Binary alloy on the hcp lattice, with V₁, V₁′, V₃ and W

The infinite hcp lattice consists of the integer points (x, y, z) with x − y ≡ 0 mod 3 for even z and x − y ≡ 1 mod 3 for odd z, with metric R² = x² + xy + y² + 2z². Each site has an occupation n = 0 or 1, and H = Σ V nᵢnⱼ + Σ W nᵢnⱼnₖ, counting each pair once, with couplings labelled by symmetry class. A solute atom has n = 1, and a host atom n = 0. W acts on every image of the equilateral triangle (0,0,0), (1,1,0), (1,0,1) (6 per site).

class | R² | example | pairs per site
1 | 3 | (0,0,0) to (1,1,0), Δz = 0 | 3
1′ | 3 | (0,0,0) to (1,0,1), Δz = ±1 | 3
3 | 8 | (0,0,0) to (0,0,2) | 1

Bound the least energy per site E₀ at each concentration θ from 0 to 1, for (V₁, V₁′, V₃, W) = (20, 6, −11, 4), (6, −3, −3, 1), (5, 5, −1, −1), (3, 3, 1, −1), (20, −9, 5, 4), (8, 4, 4, 1) and (3, 2, 1, 1).

With spatial averages θ = ⟨n⟩, P = ⟨nᵢnⱼ⟩ and T = ⟨nᵢnⱼnₖ⟩, the energy per site is E = 3V₁P₁ + 3V₁′P₁′ + V₃P₃ + 6WT. An inequality that holds in every state of a small cluster can be averaged over all the cluster's symmetry images. That makes it a linear constraint on these moments in any configuration, periodic or not. Below, a, b, c, … are the values on a cluster's sites, in order, and brackets give the classes of their pairs. Coexisting domains of two structures attain the chord between their points (θ, E). Kanamori's method proves a chord to be E₀ by writing E minus the chord as a sum of nonnegative terms.

For (20, 6, −11, 4), E = 60P₁ + 18P₁′ − 11P₃ + 24T. A search of periodic cells suggests these structures, with moments (θ, P₁, P₁′, P₃, T):
I: the pure host; (0, 0, 0, 0, 0); E = 0
II: solute atoms only at (0,0,0), (0,2,1), with periods (0,0,2), (2,2,0), (−2,4,0) (8-site cell, D0₁₉ order); (1/4, 0, 0, 1/4, 0); E = −11/4
III: solute atoms only where y ≡ 0 mod 3 (6-site cell, space group Cmcm); (1/3, 0, 1/9, 1/3, 0); E = −5/3
IV: solute atoms only where x + y ≡ 0 mod 2 (4-site cell, B19 order); (1/2, 1/6, 1/6, 1/2, 0); E = 15/2
V: host atoms only where y ≡ 0 mod 3 (6-site cell, space group Cmcm); (2/3, 1/3, 4/9, 2/3, 2/9); E = 26
VI: host atoms only at (0,0,0), (0,2,1), with periods (0,0,2), (2,2,0), (−2,4,0) (8-site cell, D0₁₉ order); (3/4, 1/2, 1/2, 3/4, 1/4); E = 147/4
VII: the pure solute; (1, 1, 1, 1, 1); E = 91

On the pair a (0,0,0), b (0,0,2) [in class 3], L₁ = ⟨b(1−a)⟩ = θ − P₃ ≥ 0.
Chord I–II is exact, as E + 11θ = 11L₁ + 60P₁ + 18P₁′ + 24T ≥ 0.
On the regular tetrahedron a (2,−1,0), b (0,0,0), c (1,1,0), d (1,0,1) [ab, ac, bc in class 1; ad, bd, cd in 1′], the integer N = a+b+c+d has ⟨N⟩ = 4θ and ⟨N²⟩ = 4θ + 6P₁ + 6P₁′, so (N−1)(N−2) ≥ 0 gives L₂ = 1 − 4θ + 3P₁ + 3P₁′ ≥ 0.
Chord II–III is exact, as E − (13θ − 6) = 11L₁ + 6L₂ + 42P₁ + 24T ≥ 0.
On (0,0,0), (1,1,0), (−1,2,0) [all pairs in class 1], (a+b+c−1)(a+b+c−2) ≥ 0 gives L₃ = 1 − 3θ + 3P₁ ≥ 0.
Chord III–IV is exact, as E − (55θ − 20) = 11L₁ + 6L₂ + 14L₃ + 24T ≥ 0.
On (0,0,0), (1,1,0), (1,0,1) [ab in 1; ac, bc in 1′; abc in T], L₄ = ⟨(1−a)(1−b)(1−c)⟩ = 1 − 3θ + P₁ + 2P₁′ − T ≥ 0.
On the regular tetrahedron a (2,−1,0), b (0,0,0), c (1,1,0), d (1,0,1) [ad, bd, cd in class 1′; abd, acd, bcd in T], L₅ = ⟨abcd + d(1−a)(1−b)(1−c)⟩ = θ − 3P₁′ + 3T ≥ 0.
Chord IV–V is exact, as E − (111θ − 48) = 11L₁ + 6L₃ + 42L₄ + 22L₅ ≥ 0.
On (0,0,0), (1,1,0) [in class 1], L₆ = ⟨(1−a)(1−b)⟩ = 1 − 2θ + P₁ ≥ 0.
Chord V–VI is exact, as E − (129θ − 60) = 11L₁ + 42L₄ + 22L₅ + 18L₆ ≥ 0.
On the sites of L₄, ⟨a(1−b)(1−c) + b(1−a)(1−c)⟩ = 2θ − 2P₁ − 2P₁′ + 2T, so L₇ = θ − P₁ − P₁′ + T ≥ 0.
Chord VI–VII is exact, as E − (217θ − 126) = 11L₁ + 42L₄ + 84L₆ + 66L₇ ≥ 0.

The formation energies E − 91θ are −51/2 (II), −32 (III), −38 (IV), −104/3 (V) and −63/2 (VI). A linear program at fixed θ also bounds E₀, starting from the range that the one-site moment leaves each term alone (Fréchet's inequalities). The table gives its bound at the θ of II, III, IV, V and VI as larger clusters are admitted, and the worst gap there, relative to the 49/4 by which IV beats a random arrangement with the same θ, which has E = 79/4.

θ | 1/4 | 1/3 | 1/2 | 2/3 | 3/4 | gap
each term alone (Fréchet) | −11/4 | −11/3 | −11/2 | 56/3 | 147/4 | 106%
plus L on ≤ 3 sites | −11/4 | −11/3 | 15/2 | 56/3 | 147/4 | 60%
plus L on ≤ 4 sites | −11/4 | −5/3 | 15/2 | 26 | 147/4 | 0

For (6, −3, −3, 1), E = 18P₁ − 9P₁′ − 3P₃ + 6T. The candidates are:
I: θ = 0, E = 0
III: θ = 1/3, E = −2
VIII: solute atoms only where x + y + z ≡ 0 mod 2 (4-site cell, space group Pmmn); (1/2, 1/6, 1/3, 1/2, 1/6); E = −1/2
V: θ = 2/3, E = 4/3
VI: θ = 3/4, E = 15/4
VII: θ = 1, E = 12

On (0,0,0), (1,1,0), (1,0,1) [ab in class 1; abc in T], L₈ = ⟨ab(1−c)⟩ = P₁ − T ≥ 0.
Chord I–III is exact, as E + 6θ = 3L₁ + 3L₅ + 3L₈ + 15P₁ ≥ 0.
Chord III–VIII is exact, as E − (9θ − 5) = 3L₁ + 5L₃ + 3L₅ + 3L₈ ≥ 0.
On (0,0,0), (1,1,0), (1,0,1) [ac, bc in class 1′; abc in T], L₉ = ⟨c(1−a)(1−b)⟩ = θ − 2P₁′ + T ≥ 0.
Chord VIII–V is exact, as E − (11θ − 6) = 3L₁ + 6L₃ + L₅ + 3L₉ ≥ 0.
Chord V–VI is exact, as E − (29θ − 18) = 3L₁ + L₅ + 18L₆ + 3L₉ ≥ 0.
Chord VI–VII is exact, as E − (33θ − 21) = 3L₁ + 21L₆ + 3L₇ + 3L₉ ≥ 0.
The formation energies E − 12θ are −6 (III), −13/2 (VIII), −20/3 (V) and −21/4 (VI). At θ = 2/3 the linear program's bound, with Fréchet's inequalities always kept, drops from 4/3 to 1 without L₅ and 1 without L₉. No other single L matters there.

For (5, 5, −1, −1), E = 15P₁ + 15P₁′ − P₃ − 6T. The candidates are:
I: θ = 0, E = 0
II: θ = 1/4, E = −1/4
IV: θ = 1/2, E = 9/2
V: θ = 2/3, E = 29/3
VI: θ = 3/4, E = 51/4
VII: θ = 1, E = 23

Chord I–II is exact, as E + θ = L₁ + 6L₈ + 9P₁ + 15P₁′ ≥ 0.
On the regular tetrahedron a (2,−1,0), b (0,0,0), c (1,1,0), d (1,0,1) [ab, ac, bc in 1; ad, bd, cd in 1′; abd, acd, bcd in T], L₁₀ = ⟨abc(1−d) + (1−a)(1−b)(1−c)(1−d)⟩ = 1 − 4θ + 3P₁ + 3P₁′ − 3T ≥ 0.
Chord II–IV is exact, as E − (19θ − 5) = L₁ + 3L₂ + 2L₁₀ ≥ 0.
Chord IV–V is exact, as E − (31θ − 11) = L₁ + 2L₃ + 9L₄ + L₅ ≥ 0.
Chord V–VI is exact, as E − (37θ − 15) = L₁ + 9L₄ + L₅ + 6L₆ ≥ 0.
Chord VI–VII is exact, as E − (41θ − 18) = L₁ + 9L₄ + 9L₆ + 3L₇ ≥ 0.
The formation energies E − 23θ are −6 (II), −7 (IV), −17/3 (V) and −9/2 (VI).

For (3, 3, 1, −1), E = 9P₁ + 9P₁′ + P₃ − 6T. The candidates are:
I: θ = 0, E = 0
IX: solute atoms only where 2x − z ≡ 0 mod 5 (10-site cell, space group C2/c); (1/5, 0, 0, 0, 0); E = 0
II: θ = 1/4, E = 1/4
X: solute atoms only where x + z ≡ 0 mod 3 (6-site cell, space group C2/c); (1/3, 0, 1/9, 0, 0); E = 1
XI: solute atoms only where 2x − z ≡ 0, 1 mod 5 (10-site cell, space group C2/c); (2/5, 1/15, 2/15, 0, 0); E = 9/5
XII: solute atoms only where 2x + 2y + z ≡ 0, 3 mod 4 (4-site cell, space group C2/m); (1/2, 1/6, 1/4, 0, 1/12); E = 13/4
XIII: host atoms only where 2x − z ≡ 0, 1 mod 5 (10-site cell, space group C2/c); (3/5, 4/15, 1/3, 1/5, 2/15); E = 24/5
XIV: host atoms only where x + y − z ≡ 0 mod 3 (6-site cell, space group C2/c); (2/3, 1/3, 4/9, 1/3, 2/9); E = 6
VII: θ = 1, E = 13

Chord I–IX is exact, as E = 6L₈ + 3P₁ + 9P₁′ + P₃ ≥ 0.
On the triangular bipyramid a (1,0,−1), b (2,−1,0), c (0,0,0), d (1,1,0), e (1,0,1) [bc, bd, cd in 1; ab, ac, ad, be, ce, de in 1′; ae in 3], N = a+b+c+d+e has ⟨N⟩ = 5θ and ⟨N²⟩ = 5θ + 6P₁ + 12P₁′ + 2P₃, so (N−1)(N−2) ≥ 0 gives L₁₁ = 1 − 5θ + 3P₁ + 6P₁′ + P₃ ≥ 0.
Chord IX–II is exact, as E − (5θ − 1) = 6L₈ + L₁₁ + 3P₁′ ≥ 0.
Chord II–X is exact, as E − (9θ − 2) = 3L₈ + L₁₀ + L₁₁ ≥ 0.
Chord X–XI is exact, as E − (12θ − 3) = (1/2)L₃ + 2L₁₀ + (1/2)L₁₁ + (1/2)P₃ ≥ 0.
On the sites of L₁₁, N = a+b+c+d+e has ⟨N⟩ = 5θ and ⟨N²⟩ = 5θ + 6P₁ + 12P₁′ + 2P₃, so (N−2)(N−3) ≥ 0 gives L₁₂ = 3 − 10θ + 3P₁ + 6P₁′ + P₃ ≥ 0.
Chord XI–XII is exact, as E − ((29/2)θ − 4) = (1/2)L₃ + 2L₁₀ + (1/2)L₁₂ + (1/2)P₃ ≥ 0.
On the sites of L₁, L₁₃ = ⟨(1−a)(1−b)⟩ = 1 − 2θ + P₃ ≥ 0.
Chord XII–XIII is exact, as E − ((31/2)θ − 9/2) = (1/2)L₃ + 2L₁₀ + (1/2)L₁₂ + (1/2)L₁₃ ≥ 0.
Chord XIII–XIV is exact, as E − (18θ − 6) = L₃ + 3L₄ + L₁₀ + L₁₃ ≥ 0.
Chord XIV–VII is exact, as E − (21θ − 8) = 3L₄ + 3L₆ + L₁₀ + L₁₃ ≥ 0.
The formation energies E − 13θ are −13/5 (IX), −3 (II), −10/3 (X), −17/5 (XI), −13/4 (XII), −3 (XIII) and −8/3 (XIV). At θ = 1/3 the linear program's bound drops from 1 to 2/3 without L₁₀. No other single L matters there.

For (20, −9, 5, 4), E = 60P₁ − 27P₁′ + 5P₃ + 24T. The candidates are:
I: θ = 0, E = 0
X: θ = 1/3, E = −3
XII: θ = 1/2, E = 21/4
XIV: θ = 2/3, E = 15
XV: host atoms only where 2x − z ≡ 0 mod 5 (10-site cell, space group C2/c); (4/5, 3/5, 3/5, 3/5, 2/5); E = 162/5
VII: θ = 1, E = 62

Chord I–X is exact, as E + 9θ = 9L₅ + 3L₈ + 57P₁ + 5P₃ ≥ 0.
On the tetrahedron a (1,0,−1), b (0,0,0), c (1,1,0), d (1,0,1) [bc in 1; ad in 3; abc, bcd in T], L₁₄ = ⟨abd(1−c) + ad(1−b) + bc(1−a)(1−d)⟩ = P₁ + P₃ − 2T ≥ 0.
Chord X–XII is exact, as E − ((99/2)θ − 39/2) = (39/2)L₃ + 9L₅ + (3/2)L₁₄ + (7/2)P₃ ≥ 0.
On the tetrahedron a (1,0,−1), b (0,0,0), c (1,1,0), d (1,0,1) [bc in 1; ab, ac, bd, cd in 1′; ad in 3; abc, bcd in T], L₁₅ = ⟨ad(1−b)(1−c) + c(1−a)(1−d) + b(1−a)(1−c)(1−d)⟩ = 2θ − P₁ − 4P₁′ + P₃ + 2T ≥ 0.
Chord XII–XIV is exact, as E − ((117/2)θ − 24) = (41/2)L₃ + 7L₅ + (7/2)L₁₃ + (3/2)L₁₅ ≥ 0.
On the sites of L₁₁, N = a+b+c+d+e has ⟨N⟩ = 5θ and ⟨N²⟩ = 5θ + 6P₁ + 12P₁′ + 2P₃, so (N−3)(N−4) ≥ 0 gives L₁₆ = 6 − 15θ + 3P₁ + 6P₁′ + P₃ ≥ 0.
Chord XIV–XV is exact, as E − ((261/2)θ − 72) = (99/2)L₆ + 24L₉ + (3/2)L₁₃ + (7/2)L₁₆ ≥ 0.
Chord XV–VII is exact, as E − (148θ − 86) = 81L₆ + 21L₇ + 3L₉ + 5L₁₃ ≥ 0.
The formation energies E − 62θ are −71/3 (X), −103/4 (XII), −79/3 (XIV) and −86/5 (XV).

For (8, 4, 4, 1), E = 24P₁ + 12P₁′ + 4P₃ + 6T. The candidates are:
I: θ = 0, E = 0
IX: θ = 1/5, E = 0
X: θ = 1/3, E = 4/3
XI: θ = 2/5, E = 16/5
XII: θ = 1/2, E = 15/2
XIII: θ = 3/5, E = 12
XIV: θ = 2/3, E = 16
XV: θ = 4/5, E = 132/5
VII: θ = 1, E = 46

Chord I–IX is exact, as E = 24P₁ + 12P₁′ + 4P₃ + 6T ≥ 0.
Chord IX–X is exact, as E − (10θ − 2) = 2L₁₁ + 18P₁ + 2P₃ + 6T ≥ 0.
Chord X–XI is exact, as E − (28θ − 8) = 6L₃ + 2L₁₁ + 2P₃ + 6T ≥ 0.
Chord XI–XII is exact, as E − (43θ − 14) = 5L₃ + 2L₅ + 3L₁₂ + P₃ ≥ 0.
Chord XII–XIII is exact, as E − (45θ − 15) = 5L₃ + 2L₅ + 3L₁₂ + L₁₃ ≥ 0.
Chord XIII–XIV is exact, as E − (60θ − 24) = 5L₃ + 2L₅ + L₁₃ + 3L₁₆ ≥ 0.
Chord XIV–XV is exact, as E − (78θ − 36) = 12L₆ + 6L₉ + 4L₁₆ ≥ 0.
Chord XV–VII is exact, as E − (98θ − 52) = 18L₄ + 30L₆ + 24L₇ + 4L₁₃ ≥ 0.
The formation energies E − 46θ are −46/5 (IX), −14 (X), −76/5 (XI), −31/2 (XII), −78/5 (XIII), −44/3 (XIV) and −52/5 (XV). At θ = 3/5 the linear program's bound drops from 12 to 58/5 without L₅. No other single L matters there.

For (3, 2, 1, 1), E = 9P₁ + 6P₁′ + P₃ + 6T. The candidates are:
I: θ = 0, E = 0
IX: θ = 1/5, E = 0
X: θ = 1/3, E = 2/3
XI: θ = 2/5, E = 7/5
IV: θ = 1/2, E = 3
XIII: θ = 3/5, E = 27/5
VI: θ = 3/4, E = 39/4
XV: θ = 4/5, E = 12
VII: θ = 1, E = 22

Chord I–IX is exact, as E = 9P₁ + 6P₁′ + P₃ + 6T ≥ 0.
Chord IX–X is exact, as E − (5θ − 1) = L₁₁ + 6P₁ + 6T ≥ 0.
Chord X–XI is exact, as E − (11θ − 3) = 2L₃ + L₁₁ + 6T ≥ 0.
Chord XI–IV is exact, as E − (16θ − 5) = 2L₃ + L₁₂ + 6T ≥ 0.
Chord IV–XIII is exact, as E − (24θ − 9) = 6L₄ + 4L₅ + L₁₂ ≥ 0.
Chord XIII–VI is exact, as E − (29θ − 12) = 6L₄ + 4L₅ + L₁₆ ≥ 0.
Chord VI–XV is exact, as E − (45θ − 24) = 6L₄ + 12L₆ + 12L₇ + L₁₆ ≥ 0.
Chord XV–VII is exact, as E − (50θ − 28) = 12L₄ + 15L₆ + 18L₇ + L₁₃ ≥ 0.
The formation energies E − 22θ are −22/5 (IX), −20/3 (X), −37/5 (XI), −8 (IV), −39/5 (XIII), −27/4 (VI) and −28/5 (XV). At θ = 3/4 the linear program's bound drops from 39/4 to 19/2 without L₁₆. No other single L matters there.

The searches whose results were kept took 0.2 s, with candidate clusters and inequalities already listed.